Ground-space overlaps and the gap of a 5-state chain with a matrix-product ground state

On an infinite chain with the states |0⟩, |1⟩, |2⟩, |3⟩, |4⟩, Ω has amplitudes ⋯A(s₁)A(s₂)⋯, where
A(0) = [[0,0,0], [0,0,1], [1,0,0]]
A(1) = [[0,0,1], [2,0,0], [0,−1,0]]
A(2) = [[1,0,0], [0,1,0], [0,0,1]]
A(3) = [[0,0,0], [2,0,0], [0,2,0]]
A(4) = [[1,0,0], [0,−1,0], [0,0,−1]]
In H = Σhᵢ, each h projects 2 adjacent sites on the kernel of their density matrix in Ω. Bound the bulk gap Δ.

All bounds are rounded outwards (lower ones down, upper ones up). Percentages come from the printed bounds.

The entries of A(s₁)A(s₂) give the 2-site states that occur in Ω:
(1,1): |10⟩ + |22⟩ + |24⟩ + |42⟩ + |44⟩
(1,2): −|11⟩ + 2|13⟩
(1,3): |12⟩ − |14⟩ + |21⟩ + |41⟩
(2,1): |00⟩ + 2|12⟩ + 2|14⟩ + 2|21⟩ + 2|23⟩ + 2|32⟩ + 2|34⟩ − 2|41⟩ − 2|43⟩
(2,2): −|01⟩ + 2|03⟩ + |22⟩ − |24⟩ − |42⟩ + |44⟩
(2,3): |02⟩ − |04⟩ + 2|11⟩ + |20⟩ + 2|31⟩ − |40⟩
(3,1): |02⟩ + |04⟩ − 2|11⟩ − 2|13⟩ + |20⟩ + 4|31⟩ + 4|33⟩ − |40⟩
(3,2): −|12⟩ + |14⟩ − |21⟩ + 2|23⟩ + 2|32⟩ − 2|34⟩ + |41⟩ − 2|43⟩
(3,3): |01⟩ − |10⟩ + |22⟩ − |24⟩ + 2|30⟩ − |42⟩ + |44⟩
They span 9 of 25 dimensions. Products of length 2 span all 3×3 matrices and 3 sites have exactly 9 zero-energy states. So on any longer stretch those differ only by their end indices, and Ω is the infinite chain's only one.

Lower bounds. Let εₘ be the least nonzero level of m consecutive terms with open ends. Terms more than 1 apart commute, so their products are ≥ 0, and ‖h‖ ≤ 1. Squaring the block and adding its translates, as Knabe did, then gives Δ ≥ (mεₘ − 1)/(m − 1), which no length below makes positive. A semidefinite program also finds a γ for which H² − γH splits into positive m-term pieces and positive distant products, so Δ ≥ γ.
m | largest matrix | εₘ ≥ | unknowns in the program | γ | seconds
2 | 42 | 0.1083 | 51 | fails (≈ −0.56) | 0.07
3 | 209 | 0.1444 | 2301 | 0.0760 | 7

The transfer map E(X) = ΣA(s)XA(s)ᵀ is [[2,0,1], [8,2,1], [1,5,2]] on X₁₁,X₂₂,X₃₃ and [[0,0,2], [2,2,1], [0,−1,0]] on X₁₂,X₂₃,X₃₁ (likewise transposed). From (x + 1)²(x − 6)(x² + 6)(x² − 3x + 4)² = 0 its top eigenvalue is λ = 6, with left eigenvector L = diag(11, 5, 4) and right R = diag(1, 3, 4). The next in modulus is 2.45e^(±0.50πi), so the correlation length is 1.12.

Inner products of n-site ground states are entries of Eⁿ, here block by block:
E²: [[5,5,4], [33,9,12], [44,20,10]]; [[0,−2,0], [4,3,6], [−2,−2,−1]]
E³: [[54,30,18], [150,78,66], [258,90,84]]; [[−4,−4,−2], [6,0,11], [−4,−3,−6]]
They fix δ = ‖G_XY G_YZ − G_XYZ‖, where G projects on the zero-energy states of adjacent stretches X, Y, Z. Following Fannes, Nachtergaele and Werner, cover the chain by blocks XY of m terms, s = |X| = |Z| sites apart. Each is at least εₘ(1 − G), and those projectors add up to an operator with gap at least 1 − 2δ. Averaging over the s placements gives Δ ≥ (s/m)εₘ(1 − 2δ):
2+1+2 sites: δ ≤ 0.655, no bound
2+2+2 sites: δ ≤ 0.246, Δ ≥ (2/3)·0.1444·0.508 ≥ 0.0489
Nachtergaele's martingale method instead sorts an excitation by the leftmost site Z at which it leaves the ground space. If YZ has n sites and m terms, X is infinite and δ√n < 1, then Δ ≥ εₘ(1 − δ√n)²/m:
∞+2+1 sites: δ ≤ 0.255, δ√3 ≤ 0.442, Δ ≥ 0.1083·0.558²/2 ≥ 0.0168
∞+3+1 sites: δ ≤ 0.101, δ√4 ≤ 0.202, Δ ≥ 0.1444·0.798²/3 ≥ 0.0306

One site has density matrix [[12,0,0,0,0], [0,38,0,−2,0], [0,0,21,0,−10], [0,−2,0,34,0], [0,0,−10,0,21]]/126. A single mode Σₓe^(ikx)(Oₓ − ⟨O⟩)Ω is orthogonal to Ω, so Δ is at most its energy f/S, where f and S are the Fourier sums over all x of ⟨O₀†HOₓ⟩ and of the connected Cₓ = ⟨O₀†Oₓ⟩. Cₓ and S come from unrounded values. The 9 best distinct bounds from the |s⟩⟨t|, with k the best multiple of π/2 or π/3 for each O:
O | ⟨O⟩ | C₀, C₁, C₂ | f | k | S | Δ ≤
|1⟩⟨0| | 0 | 2/21, −2/189, −5/2268 | 0.0688 − 0.0147 cos k | π/3 | 0.0911 | 0.675
|1⟩⟨1| | 19/63 | 836/3969, −0.00564, −0.0114 | 0.224 − 0.0311 cos k | π/2 | 0.238 | 0.942
|1⟩⟨2| | 0 | 1/6, 19/378, 5/432 | 0.1386 + 0.02901 cos k | 0 | 125/441 | 0.592
|1⟩⟨3| | −1/63 | 0.270, −85/3969, −121/7938 | 0.2616 − 0.05020 cos k | π/2 | 124/405 | 0.855
|1⟩⟨4| | 0 | 1/6, −13/378, 71/9072 | 0.1386 − 0.03284 cos k | π | 22/87 | 0.678
|3⟩⟨0| | 0 | 2/21, 0, −5/2268 | 0.1011 − 0.03340 cos k | 0 | 424/4851 | 0.775
|3⟩⟨2| | 0 | 1/6, 17/378, 8/567 | 0.163 + 0.0266 cos k | 0 | 0.285 | 0.666
|3⟩⟨3| | 17/63 | 782/3969, −121/3969, −44/3969 | 0.20387 − 0.038148 cos k | 2π/3 | 20/81 | 0.903
|3⟩⟨4| | 0 | 1/6, 1/54, 4/567 | 0.1631 + 0.004823 cos k | 0 | 0.2139 | 0.786
Optimizing a plane wave of one tensor that replaces the A's on 1, 2, 3 sites (36, 180, 900 parameters, 9 s) gives Δ ≤ 0.224, 0.186, 0.181 at k = π/2, 3π/16, 3π/16.

So 0.0760 ≤ Δ ≤ 0.181, a width of 58% of the upper bound. Overlapping blocks reach 27% of the upper bound, and the martingale method 17%.